Masses 1, 1, 5 and 10 with charges 1, 2, 1 and 3 in a 3D trap, at coupling 0.2

In the 3D continuum (ħ = 1), with no exchange symmetry imposed,
H = p₁²/2 + p₂²/2 + p₃²/10 + p₄²/20 + r₁²/2 + r₂² + r₃²/2 + 3r₄²/2 + 0.4/r₁₂ + 0.2/r₁₃ + 0.6/r₁₄ + 0.4/r₂₃ + 1.2/r₂₄ + 0.6/r₃₄.
Bound the lowest energy E.

Final and intermediate bounds are rounded outwards (lower ones down, upper ones up), with their coefficients rounded in the safe direction. Gaps come from the printed bounds.

1. No repulsion. Dropping the positive repulsion leaves independent oscillators, so E ≥ (3/2)(1 + √2 + √5/5 + √30/10) ≥ 5.113.

2. Tangents. By convexity in r², g/r ≥ 3g/(2d) − gr²/(2d³):
d = 1.8: 0.4/r₁₂ ≥ 0.3333 − 0.069r₁₂²/2
d = 2: 0.2/r₁₃ ≥ 0.15 − 0.025r₁₃²/2
d = 1.5: 0.6/r₁₄ ≥ 0.6 − 0.178r₁₄²/2
d = 1.5: 0.4/r₂₃ ≥ 0.4 − 0.119r₂₃²/2
d = 1.4: 1.2/r₂₄ ≥ 1.2857 − 0.438r₂₄²/2
d = 1.2: 0.6/r₃₄ ≥ 0.75 − 0.348r₃₄²/2
The potential is then at least 3.519 + Σ Kᵢⱼrᵢ·rⱼ/2, with K = [0.728, 0.069, 0.025, 0.178; 0.069, 1.374, 0.119, 0.438; 0.025, 0.119, 0.508, 0.348; 0.178, 0.438, 0.348, 2.036].

3. A sum of squares. For symmetric B and the mass matrix M, Σ ‖(∇ⱼ + (Br)ⱼ)ψ‖²/(2mⱼ) ≥ 0 says that the kinetic energy plus r·BM⁻¹Br/2 is at least (3/2)Σ Bᵢᵢ/mᵢ. B = [0.84, 0.03, 0.01, 0.13; 0.03, 1.16, 0.07, 0.27; 0.01, 0.07, 1.53, 0.44; 0.13, 0.27, 0.44, 4.35] leaves
K − BM⁻¹B = [0.01979, 0.00535, 0.00572, 0.00327; 0.00535, 0.01923, 0.0042, −0.00271; 0.00572, 0.0042, 0.01546, 0.00176; 0.00327, −0.00271, 0.00176, 0.01523],
which is diagonally dominant, hence nonnegative. Dropping it, E ≥ 3.519 + (3/2)(0.84 + 1.16 + 1.53/5 + 4.35/10) ≥ 7.630.

4. A Gaussian trial state. In exp(−r·Cr/20), ⟨pᵢ²⟩ = 0.15Cᵢᵢ, and each Cartesian component has the covariance 5C⁻¹. A component of rᵢⱼ has the variance σ² = 5(C⁻¹ᵢᵢ + C⁻¹ⱼⱼ − 2C⁻¹ᵢⱼ), and ⟨1/rᵢⱼ⟩ = √(2/π)/σ. Take C = [8, 0, 0, 2; 0, 11, 1, 4; 0, 1, 14, 5; 2, 4, 5, 41], whose leading minors are 8, 88, 1224, 45900, with C⁻¹ = [5814, 102, 102, −306; 102, 4336, −164, −408; 102, −164, 3436, −408; −306, −408, −408, 1224]/45900.
Kinetic energy: 0.075(8 + 11 + 14/5 + 41/10) = 1.9425
Trap: (15/2)(5814 + 2·4336 + 3436 + 3·1224)/45900 ≤ 3.5285
Repulsion: √(18360/π)·(0.4/√9946 + 0.2/√9046 + 0.6/√7650 + 0.4/√8100 + 1.2/√6376 + 0.6/√5476) ≤ 3.1003
So E ≤ 1.9425 + 3.5285 + 3.1003 ≤ 8.572.

Result: 7.630 ≤ E ≤ 8.572. The gap is 27.2% of the trial energy's rise above step 1, 3.459.

Second case. With no exchange symmetry imposed,
H = p₁²/2 + p₂²/2 + p₃²/10 + p₄²/20 + r₁²/2 + r₂² + r₃²/2 + 3r₄²/2 + 1/r₁₂ + 0.5/r₁₃ + 1.5/r₁₄ + 1/r₂₃ + 3/r₂₄ + 1.5/r₃₄.

1. No repulsion. As in the last case.

2. Tangents. By convexity in r², g/r ≥ 3g/(2d) − gr²/(2d³):
d = 2: 1/r₁₂ ≥ 0.75 − 0.125r₁₂²/2
d = 2: 0.5/r₁₃ ≥ 0.375 − 0.063r₁₃²/2
d = 1.7: 1.5/r₁₄ ≥ 1.3235 − 0.306r₁₄²/2
d = 2: 1/r₂₃ ≥ 0.75 − 0.125r₂₃²/2
d = 1.6: 3/r₂₄ ≥ 2.8125 − 0.733r₂₄²/2
d = 1.5: 1.5/r₃₄ ≥ 1.5 − 0.445r₃₄²/2
The potential is then at least 7.511 + Σ Kᵢⱼrᵢ·rⱼ/2, with K = [0.506, 0.125, 0.063, 0.306; 0.125, 1.017, 0.125, 0.733; 0.063, 0.125, 0.367, 0.445; 0.306, 0.733, 0.445, 1.516].

3. A sum of squares. B = [0.69, 0.07, 0.04, 0.26; 0.07, 0.98, 0.07, 0.54; 0.04, 0.07, 1.22, 0.7; 0.26, 0.54, 0.7, 3.23] leaves
K − BM⁻¹B = [0.01792, −0.0065, 0.00254, −0.00078; −0.0065, 0.02156, −0.00128, 0.00138; 0.00254, −0.00128, 0.01382, −0.0001; −0.00078, 0.00138, −0.0001, 0.01551],
which is diagonally dominant, hence nonnegative. Dropping it, E ≥ 7.511 + (3/2)(0.69 + 0.98 + 1.22/5 + 3.23/10) ≥ 10.866.

4. A Gaussian trial state. Take C = [7, 1, 1, 3; 1, 9, 1, 6; 1, 1, 10, 6; 3, 6, 6, 31], whose leading minors are 7, 62, 606, 14313, with C⁻¹ = [2147, −117, −104, −165; −117, 1833, 39, −351; −104, 39, 1625, −312; −165, −351, −312, 606]/14313.
Kinetic energy: 0.075(7 + 9 + 10/5 + 31/10) = 1.5825
Trap: (15/2)(2147 + 2·1833 + 1625 + 3·606)/14313 ≤ 4.8502
Repulsion: √(5725.2/π)·(1/√4214 + 0.5/√3980 + 1.5/√3083 + 1/√3380 + 3/√3141 + 1.5/√2855) ≤ 6.3671
So E ≤ 1.5825 + 4.8502 + 6.3671 ≤ 12.800.

Result: 10.866 ≤ E ≤ 12.800. The gap is 25.2% of the trial energy's rise above step 1, 7.687.

Third case. With no exchange symmetry imposed,
H = p₁²/2 + p₂²/2 + p₃²/10 + p₄²/20 + r₁²/2 + r₂² + r₃²/2 + 3r₄²/2 + 2/r₁₂ + 1/r₁₃ + 3/r₁₄ + 2/r₂₃ + 6/r₂₄ + 3/r₃₄.

1. No repulsion. Dropping the positive repulsion leaves independent oscillators, so E ≥ (3/2)(1 + √2 + √5/5 + √30/10) ≥ 5.11.

2. Tangents. By convexity in r², g/r ≥ 3g/(2d) − gr²/(2d³):
d = 2.3: 2/r₁₂ ≥ 1.304 − 0.165r₁₂²/2
d = 2: 1/r₁₃ ≥ 0.75 − 0.125r₁₃²/2
d = 2: 3/r₁₄ ≥ 2.25 − 0.375r₁₄²/2
d = 2.1: 2/r₂₃ ≥ 1.428 − 0.216r₂₃²/2
d = 2: 6/r₂₄ ≥ 4.5 − 0.75r₂₄²/2
d = 2: 3/r₃₄ ≥ 2.25 − 0.375r₃₄²/2
The potential is then at least 12.482 + Σ Kᵢⱼrᵢ·rⱼ/2, with K = [0.335, 0.165, 0.125, 0.375; 0.165, 0.869, 0.216, 0.75; 0.125, 0.216, 0.284, 0.375; 0.375, 0.75, 0.375, 1.5].

3. A sum of squares. B = [0.54, 0.1, 0.12, 0.36; 0.1, 0.9, 0.16, 0.58; 0.12, 0.16, 1.02, 0.46; 0.36, 0.58, 0.46, 3.13] leaves
K − BM⁻¹B = [0.01756, −0.00372, 0.00316, −0.00112; −0.00372, 0.01024, 0.00068, −0.00426; 0.00316, 0.00068, 0.01476, 0.00118; −0.00112, −0.00426, 0.00118, 0.01199],
which is diagonally dominant, hence nonnegative. Dropping it, E ≥ 12.482 + (3/2)(0.54 + 0.9 + 1.02/5 + 3.13/10) ≥ 15.41.

4. A Gaussian trial state. Take C = [6, 1, 1, 4; 1, 8, 2, 7; 1, 2, 8, 6; 4, 7, 6, 25], whose leading minors are 6, 47, 348, 5293, with C⁻¹ = [988, 20, −7, −162; 20, 879, −43, −239; −7, −43, 809, −181; −162, −239, −181, 348]/5293.
Kinetic energy: 0.075(6 + 8 + 8/5 + 25/10) ≤ 1.358
Trap: (15/2)(988 + 2·879 + 809 + 3·348)/5293 ≤ 6.517
Repulsion: √(2117.2/π)·(2/√1827 + 1/√1811 + 3/√1660 + 2/√1774 + 6/√1705 + 3/√1519) ≤ 10.740
So E ≤ 1.358 + 6.517 + 10.740 ≤ 18.62.

Result: 15.41 ≤ E ≤ 18.62. The gap is 23.8% of the trial energy's rise above step 1, 13.51.